Adsorbed layer on the square lattice, with a hard core, V₃, V₄ and V₅

The infinite square lattice consists of the integer points (x, y), with metric R² = x² + y². Each site has an occupation n = 0 or 1, and H = Σ V nᵢnⱼ, counting each pair once, with couplings labelled by symmetry class. No two particles may form a pair of class 1 or 2. The particles model adatoms on the hollow sites of an fcc(100) face, ignoring any lower symmetry of the substrate.

class | R² | example | pairs per site
1 | 1 | (0,0) to (1,0) | 2
2 | 2 | (0,0) to (1,1) | 2
3 | 4 | (0,0) to (2,0) | 2
4 | 5 | (0,0) to (2,1) | 4
5 | 8 | (0,0) to (2,2) | 2

Bound the least energy per site E₀ at each coverage θ from 0 to close packing, for (V₃, V₄, V₅) = (5, 4, 2), (3, 2, 3), (5, −4, 4), (−3, 2, 2), (6, 3, 1), (5, 4, 1), (6, 3, −2), (12, 3, −1) and (10, 11, −6).

With spatial averages θ = ⟨n⟩ and P = ⟨nᵢnⱼ⟩, the energy per site is E = 2V₃P₃ + 4V₄P₄ + 2V₅P₅. An inequality that holds in every state of a small cluster can be averaged over all the cluster's symmetry images. That makes it a linear constraint on these moments in any configuration, periodic or not. Below, a, b, c, … are the values on a cluster's sites, in order, and brackets give the classes of their pairs. Coexisting domains of two structures attain the chord between their points (θ, E). Kanamori's method proves a chord to be E₀ by writing E minus the chord as a sum of nonnegative terms.

For (5, 4, 2), E = 10P₃ + 16P₄ + 4P₅. A search of periodic cells suggests these structures, with moments (θ, P₃, P₄, P₅):
I: the empty lattice; (0, 0, 0, 0); E = 0
II: particles only at (0,0), with periods (3,0), (0,3) (9-site 3×3 cell); (1/9, 0, 0, 0); E = 0
III: particles only where 3x + y ≡ 0 mod 6 (6-site cell); (1/6, 1/12, 0, 0); E = 5/6
IV: particles only where 2x − y ≡ 0 mod 5 (5-site √5×√5 cell); (1/5, 0, 1/10, 0); E = 8/5
V: particles only where 2x + y ≡ 0 mod 4 (4-site cell); (1/4, 1/8, 1/8, 0); E = 13/4

Chord I–II is exact, as E = 10P₃ + 16P₄ + 4P₅ ≥ 0.
On the 9-site cluster a (0,0), b (1,0), c (2,0), d (0,1), e (1,1), f (2,1), g (0,2), k (1,2), l (2,2) [ab, ad, ae, bc, bd, be, bf, ce, cf, de, dg, dk, ef, eg, ek, el, fk, fl, gk, kl excluded; ac, ag, bk, cl, df, gl in class 3; af, ak, bg, bl, cd, ck, dl, fg in 4; al, cg in 5], the integer N = a+b+c+d+e+f+g+k+l has ⟨N⟩ = 9θ and ⟨N²⟩ = 9θ + 12P₃ + 16P₄ + 4P₅, so (N−1)(N−2) ≥ 0 gives L₁ = 1 − 9θ + 6P₃ + 8P₄ + 2P₅ ≥ 0.
Chord II–III is exact, as E − (15θ − 5/3) = (5/3)L₁ + (8/3)P₄ + (2/3)P₅ ≥ 0.
On the 7-site cluster a (0,0), b (1,0), c (0,1), d (1,1), e (2,1), f (1,2), g (2,2) [ab, ac, ad, bc, bd, be, cd, cf, de, df, dg, ef, eg, fg excluded; bf, ce in 3; ae, af, bg, cg in 4; ag in 5], N = a+b+c+d+e+f+g has ⟨N⟩ = 7θ and ⟨N²⟩ = 7θ + 4P₃ + 8P₄ + 2P₅, so (N−1)(N−2) ≥ 0 gives L₂ = 1 − 7θ + 2P₃ + 4P₄ + P₅ ≥ 0.
Chord III–IV is exact, as E − (23θ − 3) = L₁ + 2L₂ ≥ 0.
On a (0,0), b (1,0), c (0,1), d (2,2) [ab, ac, bc excluded; bd, cd in 4; ad in 5], N = a+b+c−d has ⟨N⟩ = 2θ and ⟨N²⟩ = 4θ − 4P₄ − 2P₅, so N(N−1) ≥ 0 gives L₃ = θ − 2P₄ − P₅ ≥ 0.
Chord IV–V is exact, as E − (33θ − 5) = 5L₂ + 2L₃ + P₅ ≥ 0.
On (0,0), (2,0), (0,2) [ab, ac in 3; bc in 5], (b+c−a)(b+c−a−1) ≥ 0 gives L₄ = θ − 2P₃ + P₅ ≥ 0.
Also 1/4 − θ = (1/4)L₂ + (1/2)L₃ + (1/4)L₄, so V is close-packed.

So at chemical potential μ the ground state has θ = 1/9 for 0 < μ < 15, θ = 1/6 for 15 < μ < 23 and θ = 1/5 for 23 < μ < 33. A linear program at fixed θ also bounds E₀, starting from the range that the one-site moment leaves each term alone (Fréchet's inequalities). The table gives its bound at the θ of II, III, IV and V as larger clusters are admitted, and the worst gap there, relative to |E| = 13/4 of V.

θ | 1/9 | 1/6 | 1/5 | 1/4 | gap
each term alone (Fréchet) | 0 | 0 | 0 | 0 | 100%
plus L on ≤ 3 sites | 0 | 0 | 0 | 0 | 100%
plus L on ≤ 4 sites | 0 | 0 | 0 | 0 | 100%
plus L on ≤ 7 sites | 0 | 2/3 | 8/5 | 13/4 | 5.1%
plus L on ≤ 9 sites | 0 | 5/6 | 8/5 | 13/4 | 0

For (3, 2, 3), E = 6P₃ + 8P₄ + 6P₅. The candidates are:
I: θ = 0, E = 0
II: θ = 1/9, E = 0
IV: θ = 1/5, E = 4/5
V: θ = 1/4, E = 7/4

Chord I–II is exact, as E = 6P₃ + 8P₄ + 6P₅ ≥ 0.
Chord II–IV is exact, as E − (9θ − 1) = L₁ + 4P₅ ≥ 0.
Chord IV–V is exact, as E − (19θ − 3) = 3L₂ + 2L₃ + 5P₅ ≥ 0.
So θ = 1/9 for 0 < μ < 9 and θ = 1/5 for 9 < μ < 19. At θ = 1/4 the linear program's bound, with Fréchet's inequalities always kept, drops from 7/4 to 5/4 without L₂ and 3/2 without L₃. No other single L matters there.

For (5, −4, 4), E = 10P₃ − 16P₄ + 8P₅. The candidates are:
I: θ = 0, E = 0
IV: θ = 1/5, E = −8/5
V: θ = 1/4, E = −3/4

Chord I–IV is exact, as E + 8θ = 8L₃ + 10P₃ + 16P₅ ≥ 0.
Chord IV–V is exact, as E − (17θ − 5) = 5L₂ + 18L₃ + 21P₅ ≥ 0.
So θ = 1/5 for −8 < μ < 17. At θ = 1/5 the linear program's bound drops from −8/5 to −16/5 without L₃. No other single L matters there.

For (−3, 2, 2), E = −6P₃ + 8P₄ + 4P₅. The candidates are:
I: θ = 0, E = 0
III: θ = 1/6, E = −1/2
VI: particles only at (0,0), with periods (2,0), (0,2) (4-site 2×2 cell); (1/4, 1/4, 0, 1/4); E = −1/2

Chord I–III is exact, as E + 3θ = 3L₄ + 8P₄ + P₅ ≥ 0.
Chord III–VI is exact, as E + 1/2 = (1/2)L₂ + (7/2)L₄ + 6P₄ ≥ 0.
So θ = 1/6 for −3 < μ < 0. At θ = 1/6 the linear program's bound drops from −1/2 to −1 without L₄. No other single L matters there.

For (6, 3, 1), E = 12P₃ + 12P₄ + 2P₅. The candidates are:
I: θ = 0, E = 0
II: θ = 1/9, E = 0
VII: particles only where 3x − y ≡ 0 mod 8 (8-site cell); (1/8, 0, 0, 1/16); E = 1/8
VIII: particles only where 2x − y ≡ 0 mod 6 (6-site cell); (1/6, 0, 1/24, 1/12); E = 2/3
IV: θ = 1/5, E = 6/5
V: θ = 1/4, E = 3

Chord I–II is exact, as E = 12P₃ + 12P₄ + 2P₅ ≥ 0.
Chord II–VII is exact, as E − (9θ − 1) = L₁ + 6P₃ + 4P₄ ≥ 0.
On a (−1,0), b (0,0), c (1,0), d (2,0), e (−1,1), f (0,1), g (1,1), k (2,1), l (0,2), m (1,2), add these lines, whose means follow the arrows:
  −(b + c + e + f + g + k + l + m) → −8θ
  bl + cm + eg + fk → 4P₃
  al + bk + bm + ce + cl + dm + em + kl → 8P₄
  ek − ad → 0, in a further class 6, with R² = 9
Over 43 allowed states the least sum is −1, so L₅ = 1 − 8θ + 4P₃ + 8P₄ ≥ 0.
Chord VII–VIII is exact, as E − (13θ − 3/2) = L₁ + (1/2)L₅ + 4P₃ ≥ 0.
Chord VIII–IV is exact, as E − (16θ − 2) = 2L₁ + 2L₃ ≥ 0.
Chord IV–V is exact, as E − (36θ − 6) = 6L₂ + 6L₃ + 2P₅ ≥ 0.
So θ = 1/9 for 0 < μ < 9, θ = 1/8 for 9 < μ < 13, θ = 1/6 for 13 < μ < 16 and θ = 1/5 for 16 < μ < 36. At θ = 1/4 the linear program's bound drops from 3 to 2 without L₂ and 2 without L₃. No other single L matters there.

For (5, 4, 1), E = 10P₃ + 16P₄ + 2P₅. The candidates are:
I: θ = 0, E = 0
II: θ = 1/9, E = 0
VII: θ = 1/8, E = 1/8
VIII: θ = 1/6, E = 5/6
IV: θ = 1/5, E = 8/5
VI: θ = 1/4, E = 3

Chord I–II is exact, as E = 10P₃ + 16P₄ + 2P₅ ≥ 0.
Chord II–VII is exact, as E − (9θ − 1) = L₁ + 4P₃ + 8P₄ ≥ 0.
Chord VII–VIII is exact, as E − (17θ − 2) = L₁ + L₅ ≥ 0.
On a (0,0), b (1,0), c (2,0), d (0,1), e (1,1), f (2,1), g (0,2), k (1,2), l (2,2), add:
  −2(a + c + g + l) − 3(b + d + e + f + k) → −23θ
  3(bk + df) + ac + ag + cl + gl → 10P₃
  2(af + ak + bg + bl + cd + ck + dl + fg) → 16P₄
  al + cg → 2P₅
Over 35 allowed states the least sum is −3, so L₆ = 3 − 23θ + 10P₃ + 16P₄ + 2P₅ ≥ 0.
Chord VIII–IV is exact, as E − (23θ − 3) = L₆ ≥ 0.
On a (0,0), b (1,0), c (2,0), d (0,1), e (1,1), f (2,1), g (1,2) [ab, ad, ae, bc, bd, be, bf, ce, cf, de, dg, ef, eg, fg excluded; ac, bg, df in 3; af, ag, cd, cg in 4], N = a+b+c+d+e+f+g has ⟨N⟩ = 7θ and ⟨N²⟩ = 7θ + 6P₃ + 8P₄, so (N−1)(N−2) ≥ 0 gives L₇ = 1 − 7θ + 3P₃ + 4P₄ ≥ 0.
Chord IV–VI is exact, as E − (28θ − 4) = 2L₂ + 2L₇ ≥ 0.
So θ = 1/9 for 0 < μ < 9, θ = 1/8 for 9 < μ < 17, θ = 1/6 for 17 < μ < 23 and θ = 1/5 for 23 < μ < 28. At θ = 1/4 the linear program's bound drops from 3 to 11/4 without L₂. No other single L matters there.

For (6, 3, −2), E = 12P₃ + 12P₄ − 4P₅. The candidates are:
I: θ = 0, E = 0
IX: particles only at (0,0), with periods (2,2), (2,−2) (8-site 2√2×2√2 cell); (1/8, 0, 0, 1/8); E = −1/2
VIII: θ = 1/6, E = 1/6
VI: θ = 1/4, E = 2

Chord I–IX is exact, as E + 4θ = 4L₃ + 12P₃ + 20P₄ ≥ 0.
Chord IX–VIII is exact, as E − (16θ − 5/2) = 4L₃ + (5/2)L₅ + 2P₃ ≥ 0.
Chord VIII–VI is exact, as E − (22θ − 7/2) = 4L₃ + (3/2)L₅ + 2L₇ ≥ 0.
So θ = 1/8 for −4 < μ < 16 and θ = 1/6 for 16 < μ < 22. At θ = 1/4 the linear program's bound drops from 2 to 5/4 without L₃. No other single L matters there.

For (12, 3, −1), E = 24P₃ + 12P₄ − 2P₅. The candidates are:
I: θ = 0, E = 0
IX: θ = 1/8, E = −1/4
VIII: θ = 1/6, E = 1/3
IV: θ = 1/5, E = 6/5
V: θ = 1/4, E = 9/2

Chord I–IX is exact, as E + 2θ = 2L₃ + 24P₃ + 16P₄ ≥ 0.
Chord IX–VIII is exact, as E − (14θ − 2) = 2L₃ + 2L₅ + 16P₃ ≥ 0.
Chord VIII–IV is exact, as E − (26θ − 4) = 2L₃ + 4L₇ + 12P₃ ≥ 0.
Chord IV–V is exact, as E − (66θ − 12) = 12L₂ + 18L₃ + 4P₅ ≥ 0.
So θ = 1/8 for −2 < μ < 14, θ = 1/6 for 14 < μ < 26 and θ = 1/5 for 26 < μ < 66. At θ = 1/4 the linear program's bound drops from 9/2 to 7/2 without L₂ and 7/4 without L₃. No other single L matters there.

For (10, 11, −6), E = 20P₃ + 44P₄ − 12P₅. The candidates are:
I: θ = 0, E = 0
IX: θ = 1/8, E = −3/2
VI: θ = 1/4, E = 2

Chord I–IX is exact, as E + 12θ = 12L₃ + 20P₃ + 68P₄ ≥ 0.
Chord IX–VI is exact, as E − (28θ − 5) = 12L₃ + 5L₅ + 28P₄ ≥ 0.
So θ = 1/8 for −12 < μ < 28.

The searches whose results were kept took 0.1 s, with candidate clusters and inequalities already listed.